The order of the low levels of He₂H³⁺ (isosceles triangle with apex angle 120°, R = 2.5 bohr)

Two electrons move in the continuum around fixed nuclei: He(1) and H are each a distance R from He(2), at an angle of 120°, where R = 2.5. In atomic units Ĥ = h₁ + h₂ + 1/r₁₂, with h = −∇²/2 − 2/r_He(1) − 2/r_He(2) − 1/r_H. Energies omit the nuclear repulsion, 2/2.5 + 4/2.5 + 2/4.33 ≈ 2.862. The point group is Cs, with He(1) at (1.80, 0, 0), He(2) at (−0.62, −0.60, 0) and H at (−2.36, 1.20, 0). Levels are numbered 1¹A′, 2¹A′, … in each sector. How much of their order can be proved?

Bounds are rounded outwards (lower ones down, upper ones up). Gaps come from the printed numbers.

The states of h below −0.616 are counted by the eigenvalues above 1 of its Birman–Schwinger kernel. Expanding that in 1950 Sturmians, with a bound on the rest, shows that eigenvalue number 28 is at most 0.987, so there are only 27: 18×a′ + 9×a″. Gaussian orbitals |i⟩ approximate those, and 7×a′ + 2×a″ more allow for correlation. Bounds on their residuals prove h ≥ Σ eᵢ|i⟩⟨i| − 0.616(1 − P), where P projects on all 36. These are the main ones used below, with their radius about the centre of charge, their mean inverse distance from each kind of centre (which shows where they sit) and their e:

orbital | √⟨r²⟩ | ⟨1/r_He(1)⟩ | ⟨1/r_He(2)⟩ | ⟨1/r_H⟩ | e
1a′ | 1.29 | 0.65 | 1.71 | 0.37 | −3.2539
2a′ | 1.85 | 1.76 | 0.72 | 0.27 | −3.0109
3a′ | 2.44 | 0.30 | 0.55 | 0.93 | −1.8022
1a″ | 2.14 | 0.46 | 0.56 | 0.32 | −1.5840

Without repulsion a configuration has its bare energy, the sum of its e. A state with an electron outside P is only known to lie above −3.2539 − 0.616 = −3.8699, a ceiling on every bound from these orbitals. Bazley's projection restores part of the repulsion: by Cauchy–Schwarz, 1/r₁₂ is at least the operator that is (Q r₁₂ Q)⁻¹ on a set Q of configurations and 0 elsewhere, so that replacement lowers every level. Here Q holds all 1296 products, and the true Ĥ in the same space gives upper bounds (27 s). Each gap is relative to the level's distance below the one-electron ion at −3.243.

level | leading configuration (uncertified) | its bare energy | lower | upper | gap
1¹A′ | (1a′)² 50% | −3.2539 − 3.2539 = −6.5078 | −5.903 | −5.872 | 1.2%
1³A′ | 1a′ 2a′ over 99% | −3.2539 − 3.0109 = −6.2648 | −5.856 | −5.828 | 1.1%
2¹A′ | 1a′ 2a′ 45% | −3.2539 − 3.0109 = −6.2648 | −5.356 | −5.258 | 4.9%
3¹A′ | (2a′)² 75% | −3.0109 − 3.0109 = −6.0218 | −5.052 | −4.947 | 6.2%
2³A′ | 1a′ 3a′ 84% | −3.2539 − 1.8022 = −5.0561 | −4.667 | −4.649 | 1.3%
4¹A′ | 1a′ 3a′ 69% | −3.2539 − 1.8022 = −5.0561 | −4.642 | −4.618 | 1.7%
3³A′ | 2a′ 3a′ 83% | −3.0109 − 1.8022 = −4.8131 | −4.483 | −4.463 | 1.6%
5¹A′ | 2a′ 3a′ 69% | −3.0109 − 1.8022 = −4.8131 | −4.461 | −4.432 | 2.4%
1³A″ | 1a′ 1a″ 93% | −3.2539 − 1.5840 = −4.8379 | −4.394 | −4.374 | 1.8%

The same calculation puts every other level at −4.367 or above, so exactly 5·1 + 4·3 = 17 states lie lower, counting each level's spin and spatial degeneracy. The proved order is 1¹A′ < 1³A′ < 2¹A′ < 3¹A′ < 2³A′ < 4¹A′ < 3³A′ < 5¹A′ < 1³A″. Repulsion puts 5¹A′ below 1³A″, although 2a′ 3a′ starts 0.0248 above 1a′ 1a″.

Separate Temple–Lehmann bounds with correlated Gaussians narrow 1¹A′ to [−5.8733221, −5.8732569], 1³A′ to [−5.8291314, −5.8291171] and 1³A″ to [−4.37805, −4.37647].

Where one configuration makes up at least half of both a triplet and a singlet of the same symmetry, the best of these enclosures test Hund's rule. The means are those of the pure configuration in each spin:

configuration | levels | ⟨r₁₂⟩ | ⟨1/r₁₂⟩ | singlet − triplet | lower level
1a′ 3a′ | 2³A′, 4¹A′ | 2.64, 2.52 | 0.443, 0.519 | [0.007, 0.049] | triplet
2a′ 3a′ | 3³A′, 5¹A′ | 3.50, 3.48 | 0.332, 0.349 | [0.002, 0.051] | triplet